Bosons at fillings 1/2, 3/2 and 10 of the lowest Landau level, between two metal gates and a contact force

Spinless bosons on the infinite plane are confined to the lowest Landau level, with ν particles per flux quantum. Lengths are in magnetic lengths. Metal planes lie at distance 0.8 on both sides. The pair potential is v(r) = 5 Σⱼ (−1)ʲ/√(r² + 2.56j²), summed over all integers j, with transform v̂(k) = 5 × 2π tanh(0.8k)/k. A contact force adds the pseudopotential V₀ = 1. We bound ε, the least interaction energy per particle less the uniform mean field, in this projected model.

Bounds are rounded outwards: lower ones and their terms down, and upper ones (the trial states' energies) up. Gaps and percentages come from the printed numbers.

The guiding centres Rⱼ have a structure factor s = ⟨|Σⱼ exp(ik·Rⱼ)|²⟩/N ≥ 0, averaged over angles and without the mean density's peak. Write x = k² and [f] = ∫s f exp(−x/2) dx. A particle has on average aₘ = 2ν − 2(−1)ᵐ + [Lₘ] ≥ 0 partners of relative angular momentum m, with Laguerre's Lₘ(x). The statistics make aₘ = 0 for odd m. With U = 1 + v̂/(4π), ε = ε₀ + [U]/2, where ε₀ = −½∫U exp(−x/2) dx = −2.5291, rounded down. Since s ≥ 0, any W ≤ U has [W] ≤ [U]. A certificate is a W whose moment the constraints bound from below. Interval arithmetic proves each inequality for all x > 0.

ν = 1/2.
W = 2.47L₀ + 0.11L₁ = 2.58 − 0.11x ≤ U

x | 0.5 | 1 | 2 | 4 | 7 | 10 | 15
U | 2.811 | 2.660 | 2.435 | 2.152 | 1.918 | 1.781 | 1.643
W | 2.525 | 2.470 | 2.360 | 2.140 | 1.810 | 1.480 | 0.930

So [W] = 4.72 − 5.16ν + 2.47a₀, and ε ≥ −2.5291 + 1.0700 = −1.4591.

ν = 3/2.
W = −0.34L₁ + 0.05L₃ = −0.29 + 0.19x + 0.15x²/2 − 0.05x³/6 ≤ U

x | 0.5 | 1 | 2 | 4 | 7.4 | 10 | 15
U | 2.811 | 2.660 | 2.435 | 2.152 | 1.896 | 1.781 | 1.643
W | −0.177 | −0.033 | 0.323 | 1.137 | 1.846 | 0.777 | −8.690

So [W] = 0.58 + 0.58ν, and ε ≥ −2.530 + 0.725 = −1.805.

ν = 10. Use the same certificate.

So [W] = 0.58 + 0.58ν, and ε ≥ −2.530 + 3.190 = 0.660.

From above, a condensate with one vortex in each cell of area 2π has ε = νΣU(G²) exp(−G²/2), over nonzero reciprocal vectors. The triangular lattice's first shells, of six each, have G² = 4π/√3 times 1, 3 and 4, where U = 1.904, 1.535 and 1.464. The table sums all shells, unrounded. Laughlin's 1/p state has aₘ = 0 for m < p, so its energy is at most the largest that the constraints then allow.

State | ν = 1/2 | ν = 3/2 | ν = 10
triangular vortex lattice | 0.152 | 0.46 | 3.04
square vortex lattice | 0.176 | 0.53 | 3.52
Laughlin fluid | −1.352 (1/2) | – | –
domains of Laughlin's 1/2 and a vortex lattice | – | 0.91 (lattice at ν = 7/4) | –

Optimized lower bounds follow, first from the pair constraints up to a given m, and last with one group of them left out.

Constraints | ν = 1/2 | ν = 3/2 | ν = 10 | Time
s ≥ 0 alone | −2.530 | −2.53 | −2.53 | –
m ≤ 1 | −1.454 | −2.53 | −2.53 | 0.02 s
m ≤ 3 | −1.454 | −1.79 | 0.74 | 0.03 s
m ≤ 5 | −1.446 | −1.71 | 0.86 | 0.04 s
m ≤ 7 | −1.443 | −1.71 | 0.86 | 0.05 s
m ≤ 11 | −1.442 | −1.69 | 0.88 | 0.08 s
m ≤ 15 | −1.442 | −1.69 | 0.88 | 0.1 s
m ≤ 19 | −1.442 | −1.69 | 0.88 | 0.1 s
m ≤ 19 without the statistics' zeros | −1.452 | −2.53 | −2.53 | –
m ≤ 19 without aₘ ≥ 0 | −2.074 | −1.77 | 0.81 | –

With gaps relative to |ε₀|:
At ν = 1/2, −1.442 ≤ ε ≤ −1.352 (3.6%).
At ν = 3/2, −1.69 ≤ ε ≤ 0.46 (85%).
At ν = 10, 0.88 ≤ ε ≤ 3.04 (85%).

The first amplitudes at the relaxations' optima are uncertified, and 0 means under 0.0005.

m | 0 | 2 | 4 | 6
pseudopotential Vₘ | 2.70 | 0.0533 | 0.00629 | 0.00114
ν = 1/2: aₘ with pair constraints | 0 | 1.58 | 5.18 | 0
ν = 3/2: aₘ with pair constraints | 1.87 | 10.47 | 0 | 8.32
in the best trial state | 3.48 | 9.20 | 0 | 12.86
ν = 10: aₘ with pair constraints | 21.58 | 62.65 | 0 | 80.25
in the best trial state | 23.19 | 61.31 | 0 | 85.71